Relaxation rate of a facilitated spin chain with a softened constraint

In equilibrium the sites of an infinite chain independently hold 0 or 1, with probabilities 1/5 and 4/5. Site i is redrawn at rate 1 if at least one of the sets {i − 1, i + 1}, {i + 1, i + 2} and {i − 2, i − 1, i + 2} holds only 1's, and at rate 1/10 otherwise. Bound the generator's gap Δ.

All bounds are rounded outwards (lower ones down, upper ones up). The percentage width comes from the printed bounds, as does the percentage after “at least”, which is rounded down.

Minus the generator is H = Σhᵢ, where hᵢ = g(1 − average over site i), and the rate g depends on the context, which is written with a dot for that site. Comparison with independent sites gives Δ ≥ 1/10.

On 2 free sites (in parentheses) between fixed ones, the nonzero blocks of H are
00(00,01,10,11)00 (and 3 more with this spectrum): [[8,−4,−4,0], [−1,5,0,−4], [−1,0,5,−4], [0,−1,−1,2]]/50, eigenvalues 0, 1/10 (×2), 1/5
00(00,01,10,11)10 (and 4 more with this spectrum): [[8,−4,−4,0], [−1,41,0,−40], [−1,0,41,−40], [0,−10,−10,20]]/50, characteristic polynomial x(50x − 41)(50x² − 69x + 10), eigenvalues 0, 0.165, 41/50, 1.22
00(00,01,10,11)11 (and 3 more with this spectrum): [[44,−40,−4,0], [−10,50,0,−40], [−1,0,41,−40], [0,−10,−10,20]]/50, characteristic polynomial x(x − 1)(50x² − 105x + 46), eigenvalues 0, (21 − √73)/20, 1, (21 + √73)/20
01(00,01,10,11)00 (and 1 more with this spectrum): [[8,−4,−4,0], [−1,41,0,−40], [−1,0,5,−4], [0,−10,−1,11]]/50, characteristic polynomial x(10x − 1)(500x² − 600x + 91), eigenvalues 0, 1/10, (30 − √445)/50, (30 + √445)/50
11(00,01,10,11)11: [[8,−4,−4,0], [−1,5,0,−4], [−1,0,5,−4], [0,−1,−1,2]]/5, eigenvalues 0, 1 (×2), 2

On 3 free sites, the slowest blocks of H are
00(000,001,010,011,100,101,110,111)00 (and 1 more with this spectrum): [[12,−4,−4,0,−4,0,0,0], [−1,9,0,−4,0,−4,0,0], [−1,0,9,−4,0,0,−4,0], [0,−1,−1,42,0,0,0,−40], [−1,0,0,0,9,−4,−4,0], [0,−1,0,0,−1,42,0,−40], [0,0,−1,0,−1,0,6,−4], [0,0,0,−10,0,−10,−1,21]]/50, characteristic polynomial x(10x − 1)(5x − 1)(1250x² − 1275x + 187)(12500x³ − 21000x² + 7405x − 687), eigenvalues 0, 1/10, 0.153, 0.178, 1/5, …
01(000,001,010,011,100,101,110,111)00: [[12,−4,−4,0,−4,0,0,0], [−1,9,0,−4,0,−4,0,0], [−1,0,45,−4,0,0,−40,0], [0,−1,−1,42,0,0,0,−40], [−1,0,0,0,9,−4,−4,0], [0,−1,0,0,−1,42,0,−40], [0,0,−10,0,−1,0,15,−4], [0,0,0,−10,0,−10,−1,21]]/50, eigenvalues 0, 1/10, 0.158, 0.190, 0.273, …

A short certificate, checked exactly, is M = 0.57{h₁,h₂} + 0.43{h₂,h₃} + {h₁,h₃} + ΣᵢΣ_P aᵢ(P) g(P) Pᵢ ≥ 0, where h = Σg(P) P, with one projector P for each context:
context | g | a₁, a₂, a₃ | g − Σa
00·00, 10·00 | 1/10 | −0.1, 0, 0 | 0.2
00·01 | 1/10 | 0.04, −0.12, −0.02 | 0.2
00·10 | 1/10 | −0.11, −0.06, 0.07 | 0.2
00·11 | 1 | 0.52, 0.2, 0.08 | 0.2
01·00 | 1/10 | −0.09, −0.03, 0.02 | 0.2
01·01 | 1/10 | −0.11, −0.01, 0.02 | 0.2
01·10 | 1 | 0.25, 0.3, 0.25 | 0.2
01·11 | 1 | 0.35, 0.22, 0.23 | 0.2
10·01 | 1/10 | 0.09, −0.19, 0 | 0.2
10·10 | 1/10 | −0.12, 0.05, −0.03 | 0.2
10·11 | 1 | 0.54, 0.21, 0.05 | 0.2
11·00 | 1/10 | −0.09, −0.02, 0.01 | 0.2
11·01 | 1 | 0.16, 0.13, 0.51 | 0.2
11·10 | 1 | 0.16, 0.35, 0.29 | 0.2
11·11 | 1 | 0.4, 0.12, 0.28 | 0.2
The anticommutators have total weight 1 at each distance up to 2, as in H², and farther terms commute and have products ≥ 0. So the translates of M add up to at most H² − 0.2H, and Δ ≥ 0.2.

Upper bounds. A test function Σₓe^(ikx)uₓ gives Δ ≤ f/S, its Dirichlet form over its variance, per site. Below, [w] is 1 where the string w occurs and 0 elsewhere. For u = [000] at k = 0, f sums probability × rate × |change|² over one direction of each move that contributes: 00(1→0)00 4/3125 × 1/50 × 9; 00(1→0)01 16/3125 × 1/50 × 4; 00(1→0)10 16/3125 × 1/50 × 1; 00(1→0)11 64/3125 × 1/5 × 1; 10(1→0)00 16/3125 × 1/50 × 4; 10(1→0)01 64/3125 × 1/50 × 1; 1(1→0)00 16/625 × 1/50 × 1. S is the Fourier sum of the covariances at all distances, and both come from unrounded values. The best few distinct bounds from each length of string, with k the best multiple of π/2 or π/3 for each u:
u | mean | covariance at distance 0, 1, … | k | S | f | Δ ≤
[0] | 1/5 | 4/25 | 0 | 4/25 | 0.1413 | 0.884
[00] | 1/25 | 24/625, 4/625 | 0 | 32/625 | 3192/78125 | 399/500
[10] | 4/25 | 84/625, −16/625 | π | 116/625 | 0.1723 | 0.929
[000] | 1/125 | 124/15625, 24/15625, 4/15625 | 0 | 36/3125 | 482/78125 | 241/450
[101] | 16/125 | 0.112, −256/15625, 64/15625 | π | 2384/15625 | 10768/78125 | 673/745
[0000] | 1/625 | 0.00160, 0.000317, 24/390625, 4/390625 | 0 | 928/390625 | 2784/1953125 | 3/5
[00000] | 1/3125 | 0.000320, 0.0000639, 0.0000127, 2.46×10⁻⁶, … | 0 | 0.0004788 | 0.0003235 | 0.676
[000000] | 1/15625 | 0.0000640, 0.0000128, 2.56×10⁻⁶, 5.08×10⁻⁷, … | 0 | 0.0000959 | 0.0000724 | 0.755
Optimizing u on 2, 3, 7, 9 sites (2, 4, 64, 256 parameters, 0.7 s) gives Δ ≤ 0.743, 0.493, 0.4177, 0.4160 at k = 0.

Lower bounds. Let εₘ be the least nonzero level of m consecutive terms with the worst fixed boundary. Terms more than 2 apart commute, so their products are ≥ 0, and ‖h‖ ≤ 1. Squaring the block and adding its translates, as Knabe did, then gives Δ ≥ (mεₘ − 2²)/(m − 2), which no length below makes positive. More flexibly, a semidefinite program makes Σᵢⱼhᵢhⱼ/(m − |i − j|) − γΣhᵢ/m + Y⊗1 − 1⊗Y ≥ 0 on the block, where Y acts on the excited states of m − 1 terms, within each class of strings that they connect. Over all translates Y cancels and only distant products are missing, so H² ≥ γH and Δ ≥ γ.
m | largest matrix | εₘ ≥ | that boundary | unknowns in Y | γ | seconds
3 | 8 | 1/10 | 00…00 | 96 | 0.215 | 0.08
4 | 16 | 1/10 | 00…00 | 448 | 0.327 | 0.2
5 | 32 | 1/10 | 00…00 | 1920 | 0.389 | 3
6 | 64 | 1/10 | 00…00 | 7936 | 0.4091 | 93
7 | 128 | 0.099999 | 00…00 | – | not run | 0.1
8 | 256 | 0.099999 | 00…00 | – | not run | 0.6

What mattered at m = 5. Each version of that inequality is limited by a worst block state (uncertified), whose products at distance 0, 1, … add up to about the best γ, in units of its energy. With Y = 0 it has ≈0, ≈0, ≈0, ≈0, 100% of its energy on successive terms (averaged over degenerate states), whereas Y forces equal shares.
version | % of its energy in the leading contexts | products by distance | γ
Y = 0 | 11·00: 64, 01·00: 16, 10·00: 16, 00·00: 4 | 0.1000, ≈0, ≈0, ≈0, ≈0 | 0.0999
no products beyond distance 2 | 01·01: 24, 10·10: 24, 00·10: 10, 01·00: 10, the rest: 32 | 0.160, 0.026, 0.035 | 0.221
full | 00·11: 25, 00·10: 9, 10·00: 9, 00·01: 8, the rest: 49 | 0.483, −0.122, −0.074, 0.064, 0.038 | 0.389

So 0.4091 ≤ Δ ≤ 0.4160, a width of 1.7% of the upper bound. The level ε₈ ≤ 0.100001, with ≈0, ≈0, ≈0, ≈0, ≈0, ≈0, ≈0, 100% of its energy on successive terms (averaged over its degenerate states), lies at least 75% below Δ: the ends put it inside the bulk gap.